Spin conditions in density-matrix bounds: CH₃B, (6e, 7o)

The model geometry, chosen for the triplet, is Cs, with these bond lengths in Å: B–C 1.55; C–H1, C–H2 1.10; C–H3 1.11. Angles: H1–C–H2 110°, H1–C–H3 107°, H3–C–B 103°. H is the Coulomb Hamiltonian of 6 electrons in the 7 natural orbitals of a CASSCF/cc-pVDZ solution, averaged equally over ³A″ and ¹A′, with 4 inner orbitals (4 a′) kept full. This finite model is defined by its integrals in double precision, and its lower bounds say nothing about the continuum.

Orbitals (Cs labels; main atomic weights):
1 (a′): σ(C–H1, C–H2); H1/H2 1s 43%, C 2p 36%
2 (a″): σ(C–H1, C–H2); C 2p 55%, H1/H2 1s 42%
3 (a′): on B; B 2s 54%, B 2p 42%
4 (a″), 5 (a′): B 2p
6 (a′): σ*(C–H1, C–H2); H1/H2 1s 51%, C 2s 23%
7 (a″): σ*(C–H1, C–H2); H1/H2 1s 52%, C 2p 42%

The determinant Φ with occupations |2211000⟩ and unpaired spins up lies at −64.1595 hartree. E is H's lowest triplet eigenvalue, in millihartree (mEh) from there, and −E will be called the correlation energy. How much does each way of imposing the spin tighten the lower bound, and can the bounds order the triplet and the singlet of this H?

Energy bounds are rounded outwards (lower ones down, upper ones up). The gaps and percentages that follow come from the printed numbers.

⟨H⟩ is linear in the one- and two-electron density matrices (the moments), so its minimum under conditions that every state obeys is a lower bound, here certified in interval arithmetic. The minimizing moments are called the optimum. With annihilators a, occupations n = a†a and their total N, ⟨B†B⟩ ≥ 0 for any linear combination B of monomials aa (D), a†a† (Q) or a†a (G). For aaa (T1) or a†aa (T2), the three-electron terms cancel in ⟨B†B + BB†⟩ ≥ 0. T2′ is ⟨B†B + CC†⟩ ≥ 0, where C is of type a†aa and B adds single annihilators to it.

Full CI (300 ³A″ functions) gives a state Ψ with the leading weights |2211000⟩ 0.981, |1111011⟩ 0.0075, |2011002⟩ 0.0042, |0211020⟩ 0.0039, |2011020⟩ 0.0014, |0211002⟩ 0.00058 and occupations 1.982, 1.980, 1.000, 1.000, 0.001, 0.019, 0.018. Ψ proves E ≤ −34.648 and is numerically exact, so a lower bound's gap to that is its own slack. The lowest singlet (¹A′, led by |2220000⟩ 0.914, |2202000⟩ 0.035) is at most −95.965, the lowest quintet (⁵A′, led by |2111100⟩ 0.958, |2110101⟩ 0.016) is at most 420.7 and the lowest septet (⁷A′, led by |1111110⟩ 0.962, |1110111⟩ 0.037) is at most 1117.1.

With only ⟨X(N − 6)⟩ = 0, for X = 1 or a†a, every spin is admitted, so the singlet caps the bound at −95.965. ⟨X(S_z − 1)⟩ = 0 admits every S ≥ 1. ⟨S²⟩ = 2 on spin-averaged moments admits mixtures, such as 2/3 singlet and 1/3 quintet (2/3×0 + 1/3×6 = 2). Those trial states give 2/3×(−95.965) + 1/3×420.7 ≈ 76.3, which is above E, so this mixture does no harm. One can also fix ⟨S²⟩ together with any S_z of the triplet. In the top component, S_z = 1, which is Ψ's and has 4 ↑ and 2 ↓ electrons, ⟨S₋S₊⟩ = 2 − 1×2 = 0, so ⟨XS₊⟩ = 0 as well.

Lower bounds on E, with gaps over the correlation energy:
imposed | moments | DQG | DQG+T1 | DQG+T1+T2′ | seconds | ⟨S²⟩ at DQG
no spin | 353 | −100.8 (191%) | −97.2 (181%) | −96.1 (177%) | 0.08/0.2/1.3 | 0.02
S², averaged | 353 | −40.50 (17%) | −35.970 (3.8%) | −34.793 (0.42%) | 0.08/0.2/1.3 | 2.00
S_z = 1 alone | 903 | −36.308 (4.8%) | −34.922 (0.79%) | −34.666 (0.052%) | 0.5/1/7.1 | 2.00
S², S_z = 0 | 903 | −40.44 (17%) | −35.750 (3.2%) | −34.762 (0.33%) | 0.4/0.9/7.0 | 2.00
S², S_z = 1, S₊ | 903 | −36.265 (4.7%) | −34.907 (0.75%) | −34.665 (0.049%) | 0.5/0.9/7.2 | 2.00

The top component closes 72% of the averaged DQG gap. In a true triplet, the projection theorem gives that component's n↑, n↓ = n/2 ± 1/2 ⟨s·S⟩ for an orbital with occupation n and spin s. At the DQG optima (uncertified):
orbital | n↑, n↓ in Ψ | top component | averaged n | averaged ⟨s·S⟩ | implied n↑, n↓
1 | 0.991, 0.991 | 0.990, 0.990 | 1.976 | 0.009 | 0.993, 0.984
2 | 0.990, 0.990 | 0.990, 0.989 | 1.975 | 0.009 | 0.992, 0.983
3 | 1.000, 0.000 | 0.999, 0.000 | 1.032 | 0.983 | 1.008, 0.025
4 | 0.999, 0.001 | 0.997, 0.001 | 0.960 | 0.973 | 0.967, −0.007
5 | 0.000, 0.000 | 0.003, 0.001 | 0.010 | 0.004 | 0.007, 0.003
6 | 0.010, 0.010 | 0.010, 0.010 | 0.023 | 0.010 | 0.017, 0.007
7 | 0.009, 0.009 | 0.010, 0.010 | 0.024 | 0.012 | 0.018, 0.006
No triplet has n₃↑ = 1.008 or n₄↓ = −0.007.

Even in the top component, the DQG optimum violates T1, for example on orbitals 1, 2 [σ(C–H1, C–H2)] and 6 [σ*(C–H1, C–H2)]. Take B₁ = a₆↑a₂↓a₂↑ and B₂ = a₆↑a₁↓a₁↑ (braces are anticommutators).
rounded mean of | Ψ | DQG
{B₁†, B₁} = n₂↑n₂↓n₆↑ + (1−n₂↑)(1−n₂↓)(1−n₆↑) = 1 − n₂↑ − n₂↓ − n₆↑ + n₂↑n₂↓ + n₂↑n₆↑ + n₂↓n₆↑ | 0.0085 | 0.0089
{B₂†, B₂} = n₁↑n₁↓n₆↑ + (1−n₁↑)(1−n₁↓)(1−n₆↑) | 0.0023 | 0.0005
{B₁†, B₂} = [n₆↑ + (1−n₆↑)]a†₂↑a†₂↓a₁↓a₁↑ = a†₂↑a†₂↓a₁↓a₁↑ | 0.0040 | 0.0039
In the last column the cross term's size exceeds the Cauchy–Schwarz limit √(0.0089×0.0005) = 0.0021. For B = B₁ − 2B₂, ⟨B†B + BB†⟩ = 0.0089 + 4×0.0005 − 4×0.0039 = −0.0047, against 0.0017 in Ψ. Alone, this 2×2 block gives E ≥ −36.227, closing 2.4% of the gap.

There too, the DQG optimum violates T2, for example on orbitals 1, 2 [σ(C–H1, C–H2)] and 6, 7 [σ*(C–H1, C–H2)]. Take B₁ = a†₇↓a₆↑a₂↓ and B₂ = a†₆↓a₆↑a₁↓.
rounded mean of | Ψ | DQG
{B₁†, B₁} = n₂↓n₆↑(1−n₇↓) + (1−n₂↓)(1−n₆↑)n₇↓ = n₇↓ + n₂↓n₆↑ − n₂↓n₇↓ − n₆↑n₇↓ | 0.0089 | 0.0093
{B₂†, B₂} = n₁↓n₆↑(1−n₆↓) + (1−n₁↓)(1−n₆↑)n₆↓ | 0.0053 | 0.0033
{B₁†, B₂} = −[n₆↑ + (1−n₆↑)]a†₂↓a†₆↓a₇↓a₁↓ = −a†₂↓a†₆↓a₇↓a₁↓ | 0.0063 | 0.0065
In the last column the cross term's size exceeds the Cauchy–Schwarz limit √(0.0093×0.0033) = 0.0055. For B = B₁ − 2B₂, ⟨B†B + BB†⟩ = 0.0093 + 4×0.0033 − 4×0.0065 = −0.0035, against 0.0049 in Ψ. Alone, this 2×2 block gives E ≥ −36.242, closing 1.4% of the gap.

With averaged moments, the DQG optimum violates T1, for example on orbitals 1, 2 [σ(C–H1, C–H2)], 4 [B 2p] and 6, 7 [σ*(C–H1, C–H2)]. Take B₁ = a₇↑a₄↓a₁↑ and B₂ = a₆↑a₄↓a₂↑.
rounded mean of | averaged Ψ | DQG
{B₁†, B₁} = n₁↑n₄↓n₇↑ + (1−n₁↑)(1−n₄↓)(1−n₇↑) = 1 − n₁↑ − n₄↓ − n₇↑ + n₁↑n₄↓ + n₁↑n₇↑ + n₄↓n₇↑ | 0.0067 | 0.0058
{B₂†, B₂} = n₂↑n₄↓n₆↑ + (1−n₂↑)(1−n₄↓)(1−n₆↑) | 0.0067 | 0.0039
{B₁†, B₂} = [n₄↓ + (1−n₄↓)]a†₁↑a†₇↑a₆↑a₂↑ = a†₁↑a†₇↑a₆↑a₂↑ | −0.0063 | −0.0076
In the last column the cross term's size exceeds the Cauchy–Schwarz limit √(0.0058×0.0039) = 0.0048. For B = B₁ + B₂, ⟨B†B + BB†⟩ = 0.0058 + 0.0039 − 2×0.0076 = −0.0055, against 0.0008 in the averaged Ψ.

The singlet is bounded with averaged moments and ⟨S²⟩ = 0. With the top component's bounds and the two trial energies, that encloses its height above the triplet.
conditions | singlet ≥ | at least | at most
DQG | −99.96 | −99.96 − (−34.648) = −65.312 | −95.965 − (−36.265) = −59.700
DQG+T1 | −96.755 | −96.755 − (−34.648) = −62.107 | −95.965 − (−34.907) = −61.058
DQG+T1+T2′ | −96.015 | −96.015 − (−34.648) = −61.367 | −95.965 − (−34.665) = −61.300
DQG proves that the singlet is the lower of the two in these orbitals, and the last rung pins the splitting to a width of 0.067, or 0.11% of the trial energies' difference.